Exactly solvable pieces for the spin-1/2 Heisenberg model on a modulated pyrochlore lattice, J = (−1, 1/2, 1)

Spins 1/2 sit on an infinite pyrochlore lattice with a periodic pattern of couplings. Its 3D cell has four sites (A1 to A4), and A4(0,1,0) is A4 shifted by (0,1,0) cells. Each cell's twelve bonds form three symmetry classes:
class 1, J₁ = −1: A1–A3, A1–A4(0,1,0), A2–A3(1,0,1), A2–A4 (making chains)
class 2, J₂ = 1/2: A1–A3(1,0,0), A1–A4, A2–A3, A2–A4(0,1,1) (making chains)
class 3, J₃ = 1: A1–A2, A1–A2(0,0,−1), A3–A4, A3–A4(−1,1,0) (making chains)
H = Σ J Sᵢ·Sⱼ counts each bond once, with ħ = 1. Bound the ground-state energy per site, e.

Decimal bounds are rounded outwards (lower ones down, upper ones up). Gaps and percentages come from the printed numbers.

Let cₖ be the mean of ⟨S·S⟩ over class k. The classes have 1, 1 and 1 bonds per site, so e = −c₁ + (1/2)c₂ + c₃. An operator inequality on a small piece, averaged over its symmetry copies, constrains c₁, c₂ and c₃ in any state. Minimizing e under such constraints gives a lower bound. A piece's sites are numbered as listed, and a sum of spins shares its letter with its quantum number.

Single bonds allow −3/4 ≤ c₁, c₂, c₃ ≤ 1/4, so e ≥ −11/8, with the optimum c = (1/4, −3/4, −3/4).

Stars.
(a) On the three-arm star {A1, A2, A4, A2(0,0,−1)}, K = S₂+S₃+S₄ and T = S₁+K give S₁·K = (1/2)T(T+1) − (1/2)K(K+1) − 3/8, with minimum −5/4 at (K, T) = (3/2, 1) (next −3/4 at (1/2, 0), then 1/4 at (1/2, 1)). Its bonds 1–3 (class 2) and 1–2, 1–4 (class 3) give c₂ + 2c₃ ≥ −5/4, which the last optimum's −9/4 violates.
By c₁ ≤ 1/4 and (a), e = (−c₁) + (1/2)(c₂ + 2c₃) ≥ −1/4 − 5/8 = −7/8, now at c = (1/4, −1/4, −1/2).

Simplices.
(b) On the triangle {A1, A2, A4}, T = S₁+S₂+S₃ gives S₁·S₂ + S₁·S₃ + S₂·S₃ = (1/2)T(T+1) − 9/8, with minimum −3/4 at T = 1/2 (next 3/4 at 3/2). Its bonds 2–3 (class 1), 1–3 (class 2) and 1–2 (class 3) give c₁ + c₂ + c₃ ≥ −3/4, which the last optimum's −1/2 satisfies.
They gain nothing, as c = (1/4, −1/4, −1/2) still satisfies the one inequality kept for these pieces.

Complete multipartite pieces.
(c) On the square {A1, A3, A2, A4} (opposite corners first), K = S₁+S₂, L = S₃+S₄ and T = K+L give K·L = (1/2)T(T+1) − (1/2)L(L+1) − (1/2)K(K+1), with minimum −2 at (K, L, T) = (1, 1, 0) (next −1 at (1, 1, 1)). Its bonds 1–4, 2–3 (class 2) and 1–3, 2–4 (class 3) give 2c₂ + 2c₃ ≥ −2, which the last optimum's −3/2 satisfies.
They gain nothing, as c = (1/4, −1/4, −1/2) still satisfies all 3 inequalities kept for these pieces. The others are 2c₁ + 2c₂ ≥ −2, from equal weights on the square {A1, A2, A3, A4} (opposite corners first); and 2c₁ + 2c₃ ≥ −2, from equal weights on the square {A1, A4, A2, A3} (opposite corners first).

Pieces with weighted inner bonds gain nothing, as c = (1/4, −1/4, −1/2) still satisfies all 56 inequalities kept for these pieces, which aren't listed here.

Trial states give upper bounds.
Put A2 and A4 down and A1 and A3 up, reversing with each step along the first or second axis. Then 0 of 4, 4 of 4 and 4 of 4 bonds are antiparallel, so c = (1/4, −1/4, −1/4) and e ≤ −5/8 = −0.625.
On each antiparallel bond, with i up and j down, now apply exp(−2iθ SˣᵢSʸⱼ), and write s = sin θ, u = cos θ. These gates commute, and a partner of spin S shortens a site's mean spin by u^(2S). Summing 2S over a site's partners gives m = 4. With g = uᵐ⁻¹, a gated bond's ⟨S·S⟩ is multiplied by gᵢgⱼ + s(gᵢ + gⱼ), and any other's by u^(2S) for each partner that its ends don't share:
  c₁ = (1/4)u⁴
  c₂ = −(1/4)u⁶ − (1/2)su³
  c₃ = −(1/4)u⁶ − (1/2)su³
At s = 0.2, c ≈ (0.2304, −0.3152, −0.3152) and e ≤ −0.7032.

Each row keeps the pieces above it, except in the last column. Gaps run from the exact fractions above to the −0.7032 of the gated state, relative to its magnitude.
pieces added | inequalities kept for these pieces (the strongest for each left side) | e ≥ | gap | e ≥ from these and single bonds
single bonds | 6 | −1.3750 | 96% | −1.3750
stars | 16 | −0.8750 | 24% | −0.8750
simplices | 1 | −0.8750 | 24% | −1.1250
complete multipartite pieces | 3 | −0.8750 | 24% | −1.1250
pieces with weighted inner bonds | 56 | −0.8750 | 24% | −0.8750
The last column also rests on:
  c₁ + 2c₂ + 4c₃ ≥ −9/4, from weights 2 (1–2, 1–3, 1–4) and 1 (3–4) on the tailed triangle {A1, A2(0,0,−1), A2, A4}
  for simplices, e = (3/2)(−c₁) + (1/2)c₃ + (1/2)(c₁ + c₂ + c₃) ≥ −3/8 − 3/8 − 3/8 = −9/8
  for complete multipartite pieces, e = (−c₁) + (1/2)c₃ + (1/4)(2c₂ + 2c₃) ≥ −1/4 − 3/8 − 1/2 = −9/8
  for pieces with weighted inner bonds, e = (5/4)(−c₁) + (1/4)(c₁ + 2c₂ + 4c₃) ≥ −5/16 − 9/16 = −7/8
Of the inequalities kept in all rows together, 70 aren't printed above, as no bound in the table needs them.

So −0.8750 ≤ e ≤ −0.7032. The gated state leaves slack 0.0196 in c₁ ≤ 1/4 and 0.3044 in (a). Multiplied by 1 and 1/2, that is 11% and 89% of the gap of 0.1718. With e ≤ −0.7032, single bonds and the lettered inequalities force c₁ ≥ 0.078; c₃ ≤ −0.078.